A gap by homotopy, when a simple bound is too crude: two C–O π bonds of Cr(CO)₆

Cr(CO)₆, octahedral at the metal. Bond lengths in Å: C4–O5 1.15. We keep 4 electrons in 6 localized RHF/6-31G orbitals, and freeze the other 104. Filled in the mean field: 1 = πx(C4–O5), 2 = πy(C4–O5). Empty: 3 = πx*(C4–O5), 4 = πy*(C4–O5), 5 = outer px(O5), 6 = outer py(O5). Outer orbitals lie beyond the valence shells.
H = Σ h_pq E_pq + ½ Σ (pq|rs) (E_pq E_rs − δ_qr E_ps), where E_pq = a†_p↑ a_q↑ + a†_p↓ a_q↓. It is defined by these rounded integrals, in millihartree, with h_pq = h_qp and (pq|rs) = (qp|rs) = (rs|pq). Any others are small, and are set to zero.
h11 = −2424, h22 = −2424, h33 = −1609, h44 = −1609, h55 = −878, h66 = −878, h13 = 324, h15 = 348, h24 = 324, h26 = 348, h35 = −223, h46 = −223
(11|11) = 638, (11|22) = 583, (11|33) = 495, (11|44) = 464, (11|55) = 559, (11|66) = 517, (22|22) = 638, (22|33) = 464, (22|44) = 495, (22|55) = 517, (22|66) = 559, (33|33) = 534, (33|44) = 491, (33|55) = 409, (33|66) = 389, (44|44) = 534, (44|55) = 389, (44|66) = 409, (55|55) = 542, (55|66) = 491, (66|66) = 542
(12|12) = 27, (13|13) = 135, (14|14) = 13, (15|15) = 103, (16|16) = 12, (23|23) = 13, (24|24) = 135, (25|25) = 12, (26|26) = 103, (34|34) = 21, (35|35) = 57, (36|36) = 5, (45|45) = 5, (46|46) = 57, (56|56) = 25
(11|13) = −123, (11|15) = −124, (11|24) = −105, (11|26) = −114, (11|35) = 104, (11|46) = 93, (22|13) = −105, (22|15) = −114, (22|24) = −123, (22|26) = −124, (22|35) = 93, (22|46) = 104, (33|13) = 21, (33|15) = −81, (33|24) = 14, (33|26) = −74, (33|35) = 32, (33|46) = 31, (44|13) = 14, (44|15) = −74, (44|24) = 21, (44|26) = −81, (44|35) = 31, (44|46) = 32, (55|13) = −134, (55|15) = −96, (55|24) = −116, (55|26) = −94, (55|35) = 95, (55|46) = 86, (66|13) = −116, (66|15) = −94, (66|24) = −134, (66|26) = −96, (66|35) = 86, (66|46) = 95
(12|14) = −9, (12|16) = −5, (12|23) = −9, (12|25) = −5, (12|34) = 16, (12|36) = 6, (12|45) = 6, (12|56) = 21, (13|15) = 61, (13|24) = 110, (13|26) = 51, (13|35) = −70, (13|46) = −59, (14|16) = 5, (14|23) = 13, (14|25) = 5, (14|34) = 4, (14|36) = −5, (14|45) = −5, (14|56) = −9, (15|24) = 51, (15|26) = 79, (15|35) = −65, (15|46) = −52, (16|23) = 5, (16|25) = 12, (16|34) = −4, (16|36) = −6, (16|45) = −6, (16|56) = −1, (23|25) = 5, (23|34) = 4, (23|36) = −5, (23|45) = −5, (23|56) = −9, (24|26) = 61, (24|35) = −59, (24|46) = −70, (25|34) = −4, (25|36) = −6, (25|45) = −6, (25|56) = −1, (26|35) = −52, (26|46) = −65, (34|36) = 1, (34|45) = 1, (34|56) = 10, (35|46) = 46, (36|45) = 5, (36|56) = 4, (45|56) = 4

The aim is a proved window on the lowest singlet level of one symmetry, starting from an operator below H whose levels can be written down. The exact low levels and their states were computed first, by diagonalization. No proof relies on them, but they were used to pose the problem, and help to choose the symmetry, where to start, which bounds to try or keep and when to stop. A ket such as |2u0d00⟩ is the normalized, spin-adapted configuration with those occupations n1, n2, …, where u and d are single electrons that raise and lower the running spin by ½ (Condon–Shortley phases, creators in orbital order). Numbers are shown rounded, so 0.00 need not be exactly zero, and bounds are rounded outwards. Any number whose inputs aren't all shown comes from unrounded values, and a list of the lowest or largest may stop within a tie.

Setting up
Every term of H conserves the parity of n2 + n4 + n6. E₁ ≤ E₂ ≤ … are the levels of H on the 57 singlet configurations of 4 electrons with n2 + n4 + n6 even.
Measure energies from ⟨220000|H|220000⟩ = 2h11 + 2h22 + (11|11) + (22|22) + 4(11|22) − 2(12|12) = −2·2424 − 2·2424 + 638 + 638 + 4·583 − 2·27 = −6142. The mean field of |220000⟩, F_pq = h_pq + Σ_r n_r [(pq|rr) − ½(pr|rq)], has F11 = −647, F22 = −647, F33 = 161, F44 = 161, F55 = 1159, F66 = 1159, F35 = 105 and F46 = 105, with the rest at most 1 in size.
The lowest diagonal energies:
  |220000⟩ at 0
  ⟨2u0d00|H|2u0d00⟩ = F44 − F22 − (22|44) + 2(24|24) = 161 + 647 − 495 + 2·135 = 583 (πy → πy*)
  ⟨u2d000|H|u2d000⟩ = F33 − F11 − (11|33) + 2(13|13) = 161 + 647 − 495 + 2·135 = 583 (πx → πx*)
  |202000⟩ at 958, |020200⟩ at 958, |udud00⟩ at 968

A trial state for E₁
Let ψ be the normalized lowest state in a trial space of selected configurations, with the mean μ (an upper bound), the residual r = (H − μ)ψ and the variance σ² = |r|². Select |220000⟩. Then μ = 0.0 and σ² = 157000. Adding a configuration f, with residual r and Δ = H_ff − μ, should lower μ by the second-order gain √(Δ²/4 + r²) − Δ/2 ≈ r²/Δ. Each addition cancels its share of σ², but brings new residuals.
Candidates to add:
  |200200⟩ (πy² → πy*²): r = 135, Δ = 1078, gain 17, share 12%
  |200u0d⟩: r = 86, Δ = 1848, gain 4.0, share 5%
  |uudd00⟩ (πx πy → πx* πy*): r = −168, Δ = 1168, gain 24, share 18%
  |udud00⟩: r = −123, Δ = 968, gain 15, share 10%
  |uu00dd⟩ (πx πy → outer px(O5) outer py(O5)): r = −116, Δ = 2827, gain 4.8, share 9%
  |022000⟩ (πx² → πx*²): r = 135, Δ = 1078, gain 17, share 12%
  |02u0d0⟩: r = 86, Δ = 1848, gain 4.0, share 5%
Add all but |200u0d⟩ and |02u0d0⟩, the best five of these for μ. Then μ = −56.78 and σ² = 65400. If the first level is E and the second is at least β > μ, then ⟨(H − E)(H − β)⟩ ≥ 0 gives Temple's bound E ≥ μ − σ²/(β − μ), whose last term is the loss.

Dropping every square
For any occupations ν, put ρ_pp = n_p − ν_p and, for p < q, ρ_pq = E_pq + E_qp. With a and b running over these pairs, H = c + Σ u_a ρ_a + W, where W = ½ Σ (a|b) ρ_a ρ_b and u_pq = h_pq + Σ_r [ν_r (pq|rr) − ½(pr|rq)]. Any part of W with a positive definite matrix is a sum of squares and can be dropped, as in Onsager's argument.
Take ν from |220000⟩, so that u_pq = F_pq + ½ Σ_r (ν_r − 1)(pr|rq):
  u11 = −647 + ½(638 + 27 − 135 − 13 − 103 − 12) = −446
  u22 = −647 + ½(27 + 638 − 13 − 135 − 12 − 103) = −446
  u33 = 161 + ½(135 + 13 − 534 − 21 − 57 − 5) = −73.5
  u44 = 161 + ½(13 + 135 − 21 − 534 − 5 − 57) = −73.5
  u55 = 1159 + ½(103 + 12 − 57 − 5 − 542 − 25) = 902
  u66 = 1159 + ½(12 + 103 − 5 − 57 − 25 − 542) = 902
  u13 = 0 + ½(−123 − 9 − 21 − 4 + 65 + 6) = −43
  u15 = 1 + ½(−124 − 5 + 70 + 5 + 96 + 1) = 22.5
  u24 = 0 + ½(−9 − 123 − 4 − 21 + 6 + 65) = −43
  u26 = 1 + ½(−5 − 124 + 5 + 70 + 1 + 96) = 22.5
  u35 = 105 + ½(61 + 5 − 32 − 1 − 95 − 4) = 72
  u46 = 105 + ½(5 + 61 − 1 − 32 − 4 − 95) = 72
There W has the mean ½ Σ (pq|pq)⟨ρ_pq²⟩ = 135 + 13 + 103 + 12 + 13 + 135 + 12 + 103 = 526, so c = −526. The rounded matrix (a|b) is positive definite, by an exact check, once 0.5 is added to each (pq|pq) with p < q. As ρ_pq² ≤ 4, this shows that W ≥ −½·0.5·4·15 = −15. That leaves the one-electron operator 1243 + Σ u_pq E_pq. Rotating the orbitals within each symmetry to diagonalize u turns its diagonal into −451.6, −451.6, −73.5, −73.5, 907.6 and 907.6. The lowest fillings in this sector:
  220000, one singlet: 1243 − 2·451.6 − 2·451.6 = −563.4
  210100, one singlet: −563.37 + 451.59 − 73.47 = −185.25
  121000, one singlet: −563.37 + 451.59 − 73.47 = −185.25
  202000, one singlet: −563.4 + 2·451.6 − 2·73.47 = 192.9
  200200, one singlet: −563.4 + 2·451.6 − 2·73.47 = 192.9
So E₁ ≥ −564, E₂ ≥ −186, E₃ ≥ −186 and E₄ ≥ 192. With β = −186, which isn't above μ, there's no bound yet.

Putting the squares back gradually
Call that one-electron operator B. As V = H − B ≥ 0, every level of H(s) = B + sV rises with s. So start from a level of B that is high enough, and raise s, so that the level below rises towards it. A lower bound on that level there holds for all larger s, which leaves one level fewer to follow (Goerisch's and Plum's homotopy).
The eigenvalues θ₁ ≤ θ₂ ≤ … of H in a trial space of selected configurations (Ritz values) bound the levels from above. Their unit vectors φ_k, with the largest coefficient positive, have residuals r_k = (H − θ_k)φ_k outside that space. Lehmann's bound is Temple's for m states at once. If level m + 1 is at least β > θ_m, then levels 1 to m are at least the eigenvalues, in order, of the matrix L_kl = θ_k δ_kl − r_k·r_l/√((β − θ_k)(β − θ_l)). For every s, select the 45 configurations with at most three electrons moved from |220000⟩. Each bound is L's top eigenvalue. At each stage, scan all the remaining s up to 1, in steps of 0.02, and take the one with the highest bound plus 15s, which favours long steps. The rows show that s, up to two others near it and the one nearest the estimate. The homotopy was run from each of B's levels 3 to 8, in each of two trial spaces. The run below was picked, among those of at most four stages that raise s at least twice, for a wide gap at a low cost.
At s = 0, θ₃ = −185 belongs to 0.66|2u0d00⟩ + 0.66|u2d000⟩ + …, in which ⟨V⟩ = 1131. So it should reach β = 192 near s = 377/1131 = 0.33. From the scan:
  s = 0.26: θ₃ = 64.6, L33 = 64.6 − 112/127 = 63.7, level 3 ≥ 63
  s = 0.3: θ₃ = 97.5, L33 = 97.48 − 288/94.5 = 94.4, level 3 ≥ 94
  s = 0.34: θ₃ = 129.4, L33 = 129.35 − 577/62.65 = 120.1, level 3 ≥ 120
  s = 0.38: θ₃ = 160.4, L33 = 160.4 − 996/31.6 = 128.9, level 3 ≥ 128
Take s = 0.38, so E₃ ≥ 128.
At s = 0.38, θ₂ = 27 belongs to 0.70|2u0d00⟩ − 0.70|u2d000⟩ + …, in which ⟨V⟩ = 492. So it should reach β = 128 near s = 0.38 + 101/492 = 0.59. From the scan:
  s = 0.5: θ₂ = 84.5, L22 = 84.5 − 278/43.5 = 78.1, level 2 ≥ 78
  s = 0.54: θ₂ = 103.0, L22 = 103.0 − 373/25.0 = 88.1, level 2 ≥ 88
  s = 0.58: θ₂ = 121.2, L22 = 121.195 − 488/6.805 = 49.5, level 2 ≥ 49
Take s = 0.54, so E₂ ≥ 88.

Closing the window on E₁
With β = 88, E₁ ≥ −56.78 − 65400/144.8 = −509. From here, aim for a window of at most 2 on E₁.

Improving the trial state for E₁
The largest |r| are 90 on |200002⟩, 90 on |020020⟩ and 79 on |ud00ud⟩. Totals above each cut:
  above 50: 10 configurations, gain 24, share 83%
  above 30: 14 configurations, gain 31, share 94%
  above 10: 27 configurations, gain 32, share 99%
  above 5: 37 configurations, gain 32, share 99.91%
This step's goal is to bring the window on E₁ below 1.8. Of the cuts on |r| that were tried (50, 30, 20, 10 and 5), take the highest that meets the goal. Add all above 5, and then any whose new residuals are above it, which takes the trial space from six to 46 configurations. Then μ = −82.93 and σ² = 87.7. So E₁ ≥ −82.927 − 87.7/170.9 = −83.45.

Result
So E₁ lies in [−83.45, −82.92], a window of 0.53. Diagonalization gives E₁ = −82.955 and E₂ = 298 (computed).

A second case: 5 electrons in a doublet, with the same Hamiltonian

The aim is a proved window on the lowest doublet level of one symmetry, starting from an operator below H whose levels can be written down. Again the exact levels and states were used to pose the problem, and help to choose the symmetry, where to start, which bounds to try or keep and when to stop.

Setting up
Every term of H conserves the parity of n2 + n4 + n6. E₁ ≤ E₂ ≤ … are the levels of H on the 105 doublet configurations of 5 electrons with n2 + n4 + n6 even.
Measure energies from ⟨22u000|H|22u000⟩ = 2h11 + 2h22 + h33 + (11|11) + (22|22) + 4(11|22) + 2(11|33) + 2(22|33) − 2(12|12) − (13|13) − (23|23) = −2·2424 − 2·2424 − 1609 + 638 + 638 + 4·583 + 2·495 + 2·464 − 2·27 − 135 − 13 = −5981. The mean field of |22u000⟩ has F11 = −219.5, F22 = −189.5, F33 = 428, F44 = 641.5, F55 = 1539.5, F66 = 1545.5, F13 = 10.5, F15 = −45, F24 = 12, F26 = −70.5, F35 = 121 and F46 = 135.5.
The lowest diagonal energies:
  |22u000⟩ at 0
  ⟨2udu00|H|2udu00⟩ = F44 − F22 − (22|44) + 1.5(23|23) + ½(24|24) = 641.5 + 189.5 − 495 + 1.5·13 + ½·135 = 423 (πy → πy*)
  |u20200⟩ at 427
  ⟨u22000|H|u22000⟩ = F33 − F11 + ½(33|33) − (11|33) + ½(13|13) = 428 + 219.5 + ½·534 − 495 + ½·135 = 487 (πx → πx*)

A trial state for E₁
Select |22u000⟩. Then μ = 0.0 and σ² = 158000.
Candidates to add:
  |2200u0⟩: r = 105, Δ = 998, gain 11, share 7%
  |2uu00d⟩: r = 89.4, Δ = 1329, gain 6.0, share 5%
  |2u0du0⟩: r = −80.6, Δ = 1456.5, gain 4.45, share 4%
  |20u200⟩ (πy² → πy*²): r = 135, Δ = 1124, gain 16, share 12%
  |20u002⟩: r = 103, Δ = 2620, gain 4.0, share 7%
  |u2u0d0⟩: r = 98, Δ = 1344, gain 7.1, share 6%
  |uu2d00⟩ (πx πy → πx* πy*): r = −119, Δ = 1160, gain 12, share 9%
  |ud2u00⟩: r = 87, Δ = 1066, gain 7.05, share 5%
  |02u020⟩: r = 103, Δ = 2668, gain 4.0, share 7%
Add |2200u0⟩, |20u200⟩, |u2u0d0⟩, |uu2d00⟩ and |02u020⟩, the best five of these for μ. Then μ = −44.59 and σ² = 74600. Choosing by gain gives μ = −44.5, σ² = 83600. Choosing by share gives μ = −43.1, σ² = 73000.

Dropping every square
Take ν from |22u000⟩, so that u_pq = F_pq + ½ Σ_r (ν_r − 1)(pr|rq):
  u11 = −219.5 + ½(638 + 27 − 13 − 103 − 12) = 49
  u22 = −189.5 + ½(27 + 638 − 135 − 12 − 103) = 18
  u33 = 428 + ½(135 + 13 − 21 − 57 − 5) = 460.5
  u44 = 641.5 + ½(13 + 135 − 534 − 5 − 57) = 417.5
  u55 = 1539.5 + ½(103 + 12 − 5 − 542 − 25) = 1311
  u66 = 1545.5 + ½(12 + 103 − 57 − 25 − 542) = 1291
  u13 = 10.5 + ½(−123 − 9 − 4 + 65 + 6) = −22
  u24 = 12 + ½(−9 − 123 − 21 + 6 + 65) = −29
  u46 = 135.5 + ½(5 + 61 − 32 − 4 − 95) = 103
  u15 = −58.5, u26 = −51.5, u35 = 104
There W has the mean ½ Σ (pq|pq)⟨ρ_pq²⟩ = ½·135 + 13 + 103 + 12 + ½·13 + 135 + 12 + 103 + ½·21 + ½·57 + ½·5 = 493.5, so c = −493.5. The rounded matrix (a|b) is positive definite, by an exact check, once 0.5 is added to each (pq|pq) with p < q. As ρ_pq² ≤ 4, this shows that W ≥ −½·0.5·4·15 = −15. That leaves the one-electron operator −1103 + Σ u_pq E_pq. Rotating the orbitals within each symmetry to diagonalize u turns its diagonal into 45.6, 14.4, 448.5, 406.9, 1326.4 and 1305.3. The lowest fillings in this sector:
  221000, one doublet: −1103 + 2·45.6 + 2·14.36 + 448.5 = −534.6
  120200, one doublet: −534.63 − 45.57 − 448.51 + 2·406.85 = −215.01
  211100, two doublets: −534.6 − 14.4 + 406.9 = −142.1
  122000, one doublet: −534.6 − 45.6 + 448.5 = −131.7
  021200, one doublet: −534.6 − 2·45.6 + 2·406.85 = 187.9
  201200, one doublet: −534.6 − 2·14.4 + 2·406.9 = 250.4
So E₁ ≥ −535, E₂ ≥ −216, E₅ ≥ −132 and E₆ ≥ 187. With β = −216, which isn't above μ, there's no bound yet.

Putting the squares back gradually
For every s, select the 104 configurations with at most four electrons moved from |22u000⟩. The homotopy was run from each of B's levels 3 to 8, in each of three trial spaces. The run below was picked, among those of at most four stages that raise s at least twice, for a wide gap at a low cost. A run with more stages reached β = 218 (computed).
At s = 0, θ₅ = −132 belongs to 0.98|u22000⟩ − 0.15|u2u0d0⟩ + …, in which ⟨V⟩ = 667. So it should reach β = 187 near s = 319/667 = 0.48. From the scan:
  s = 0.36: θ₅ = 127.9, L55 = 127.9 − 0.0165/59.1 = 127.9, level 5 ≥ 127
  s = 0.44: θ₅ = 177.8, L55 = 177.77 − 0.0251/9.23 = 177.8, level 5 ≥ 177
  s = 0.48: θ₅ = 201.8, too far
Take s = 0.44, so E₅ ≥ 177.
At s = 0.44, θ₄ = 98 belongs to 0.69|u22000⟩ − 0.64|2uud00⟩ + …, in which ⟨V⟩ = 499. So it should reach β = 177 near s = 0.44 + 79/499 = 0.60. From the scan:
  s = 0.46: θ₄ = 107.6, L44 = 107.6 − 0.605/69.4 = 107.6, level 4 ≥ 107
  s = 0.54: θ₄ = 147.4, L44 = 147.4 − 0.475/29.6 = 147.4, level 4 ≥ 147
  s = 0.58: θ₄ = 167.4, L44 = 167.44 − 0.276/9.56 = 167.4, level 4 ≥ 167
  s = 0.6: θ₄ = 177.5, too far
Take s = 0.58, so E₄ ≥ 167.
At s = 0.58, θ₃ = 136 belongs to 0.71|2udu00⟩ − 0.55|u20200⟩ + …, in which ⟨V⟩ = 471. So it should reach β = 167 near s = 0.58 + 31/471 = 0.65. From the scan:
  s = 0.58: θ₃ = 136.3, L33 = 136.3 − 0.264/30.7 = 136.3, level 3 ≥ 136
  s = 0.6: θ₃ = 145.8, L33 = 145.8 − 0.132/21.2 = 145.8, level 3 ≥ 145
  s = 0.64: θ₃ = 164.9, L33 = 164.935 − 0.00526/2.065 = 164.9, level 3 ≥ 164
Take s = 0.64, so E₃ ≥ 164.
At s = 0.64, θ₂ = 154 belongs to 0.70|2udu00⟩ − 0.48|u22000⟩ + …, in which ⟨V⟩ = 433. So it should reach β = 164 near s = 0.64 + 10/433 = 0.66. From the scan:
  s = 0.64: θ₂ = 153.6, L22 = 153.6 − 0.0402/10.4 = 153.6, level 2 ≥ 153
  s = 0.66: θ₂ = 162.2, L22 = 162.2 − 0.133/1.80 = 162.1, level 2 ≥ 162
  s = 0.68: θ₂ = 170.6, too far
Take s = 0.66, so E₂ ≥ 162.

Closing the window on E₁
With β = 162, E₁ ≥ −44.59 − 74600/206.6 = −406. From here, aim for a window of at most 5 on E₁.

Improving the trial state for E₁
The largest |r| are 95 on |20u002⟩, 81 on |uuu0dd⟩ and 80 on |udu0ud⟩. Totals above each cut:
  above 50: 13 configurations, gain 28, share 74%
  above 30: 22 configurations, gain 35, share 93%
  above 10: 39 configurations, gain 38, share 99%
  above 5: 54 configurations, gain 38, share 99.7%
This step's goal is to bring the window on E₁ below 4.6. Of the cuts on |r| that were tried (50, 30, 20 and 10), take the highest that meets the goal. Add all above 10, and then any whose new residuals are above it, which takes the trial space from six to 59 configurations. Then μ = −77.74 and σ² = 815. So E₁ ≥ −77.739 − 815/240 = −81.14.

Result
So E₁ lies in [−81.14, −77.73], a window of 3.41. Diagonalization gives E₁ = −78.216 and E₂ = 297 (computed).